Boundary terms in a cluster bound for the spinless t–V model on the Kekulé honeycomb lattice at n = 1/3

Spinless fermions move on an infinite two-dimensional lattice with sites A, B, C, D, E and F in each cell. Each cell's bonds, with the far end's cell offset in brackets, are of two types:
  α (in hexagons): A–B, A–F, B–C, C–D, D–E, E–F, with t = 1, V = 0.5
  β (between hexagons): A–D(1,0), B–E(0,1), F–C(1,−1), with t = 0.7, V = 0.35
Each site has three bonds.

  H = Σ_bonds [−t T_ij + V n_i n_j],

with T_ij = c†_i c_j + h.c. and n_i = c†_i c_i. There are n = 1/3 fermions per site, or 2 per cell, and e is the ground-state energy per site.

Take the cluster A00 B00 C00 D00 F00 E01, with sites numbered 1 to 6 in that order. Sites are named by position, so B10 is site B of cell (1,0). Which equalities between the means of equivalent operators raise its lower bound on e most, once the weights of H's own terms are optimized?

Bounds are rounded outwards (lower ones down, upper ones up). Gaps and percentages come from the printed numbers.

Averaging a ground state over the lattice's symmetries keeps its energy and gives equivalent terms equal means. All sites are equivalent. So if a cluster operator h has the same total coefficient, for each type of term, as one cell of H − μ Σ n_i, then 6e − 2μ = ⟨h⟩, which is at least the lowest level λ of h over all sectors of particle number. Each bound has its own best μ, and a cluster's means refer to a mixture of the lowest states of h with the right density. The cluster has the bonds α 12 15 23 34, β 26. Equal weights give
  h = −1.5(T_12 + T_15 + T_23 + T_34) − 2.1 T_26 + 0.75(n_1 n_2 + n_1 n_5 + n_2 n_3 + n_3 n_4) + 1.05 n_2 n_6 − μ[(n_1 + n_2 + n_3 + n_4 + n_5 + n_6)],
and e ≥ −0.7554 at μ ≈ −0.76. The largest sector has 20 states. Some of the means that should agree are (uncertified)
  T_12 0.507, T_15 0.668;
  n_1 n_2 0.085, n_1 n_5 0.009;
  n_1 0.395, n_2 0.396, n_4 0.312, n_6 0.189.
The optimized weights, at μ = −0.64, round to
  h = −4.93(T_12 + T_23)/2 − 1.07(T_15 + T_34)/2 − 2.1 T_26 + 1.99(n_1 n_2 + n_2 n_3)/2 + 1.01(n_1 n_5 + n_3 n_4)/2 + 1.05 n_2 n_6 + 1.04(n_1 + n_3)/2 + 2.59 n_2 + 0.53(n_4 + n_5)/2 − 0.32 n_6.
With 0, 1, 2, … fermions the lowest levels are about 0.00, −2.854, −2.856, −2.857, −1.96, −0.31, 7.89. The proved minimum gives e ≥ [−2.8575 − 0.64 × 2]/6 ≥ −0.6896. A separate certificate, not shown, has less rounded coefficients, and its own minimum over all particle numbers gives −0.6894.

Upper bounds come from trial states. Uncorrelated sites, filled at random, have energy 0.075. A Hartree–Fock state with about equal densities on all sites gives e ≤ −0.5515. Separate strips holding 8/9 of the bonds, in matrix-product states of bond dimension 50, give e ≤ −0.5300. A gap is the distance from a lower bound to −0.5515, relative to the energy 0.075 + 0.5515 = 0.6265 gained over the uncorrelated sites.

If operators O₁ and O₂ are equivalent in the lattice, a multiple of O₁ − O₂ may be added to h, and the best one forces ⟨O₁⟩ = ⟨O₂⟩. Below, operators are averaged over the permutations generated by (1 3)(4 5). For the five types of operator whose means disagree most, among simple ones on up to three orbitals, imposing just the most violated relation gives
  T_13 − T_45, with mean 0.665: e ≥ −0.6711;
  n_4 T_25 − n_2 T_45, with mean 0.239: e ≥ −0.6761;
  n_4 T_13 − n_1 T_45, with mean 0.212: e ≥ −0.6776;
  n_4 T_35 − n_1 T_35, with mean 0.157: e ≥ −0.6801;
  n_1 T_34 − n_4 T_15, with mean 0.094: e ≥ −0.6864.
Each step below makes such trials and keeps the best, reoptimizing all coefficients. An arrow is a translation, and ~ another symmetry.
step | O₁ | O₂ | their sites | ⟨O₁⟩, ⟨O₂⟩ before | both after | lower bound | its rise as a share of the starting gap
1 | T_13 | T_45 | A00 C00 ~ D00 F00 | 0.164, −0.501 | 0.119 | −0.6711 | 13%
2 | n_4 T_12 | n_4 T_15 | D00 A00 B00 ~ D00 A00 F00 | 0.174, 0.116 | 0.166 | −0.6707 | 0.3%
3 | n_1 T_34 | n_4 T_15 | A00 C00 D00 ~ D00 A00 F00 | 0.170, 0.166 | 0.167 | −0.6706 | 0.1%

Optimizing the weights of H's terms imposes 5 relations and gives −0.6894. Whole families add to that:
family | more relations | lower bound | share of that gap closed
+ T_ij | 2 | −0.6711 | 13%
+ n_k T_ij | 10 | −0.6716 | 13%
+ n_i n_j | 2 | −0.6881 | 0.9%
+ n_k n_i n_j | 3 | −0.6891 | 0.2%
+ the families on up to two orbitals together | 4 | −0.6707 | 14%
+ the families on up to three orbitals together | 17 | −0.6705 | 14%
The single families' largest mismatches at the optimized weights are T_13 0.164 against T_45 −0.501; n_4 T_25 0.058 against n_2 T_45 −0.181; n_2 n_4 0.112 against n_4 n_5 0.054; n_1 n_4 n_5 0.006 against n_1 n_3 n_4 0.002.
The last row took <0.1 s from a warm start, and the three chosen relations reach 99.5% of its gain over their starting point.

The gap 0.1190 of the best bound splits among the terms of H by the difference of their uncertified means:
term | coefficient per site | mean in the bound | in the best trial state | part of the gap
T_ij on α bonds | −1 | 0.4813 | 0.4675 | 0.014
n_i n_j on α bonds | 0.5 | 0.0461 | 0.0565 | 0.005
T_ij on β bonds | −0.35 | 0.6136 | 0.3600 | 0.089
n_i n_j on β bonds | 0.175 | 0.0148 | 0.0787 | 0.011

Result: −0.6705 ≤ e ≤ −0.5515, a gap of 19%. The lower bound comes from adding the families on up to three orbitals together, by a separate certificate that is not shown.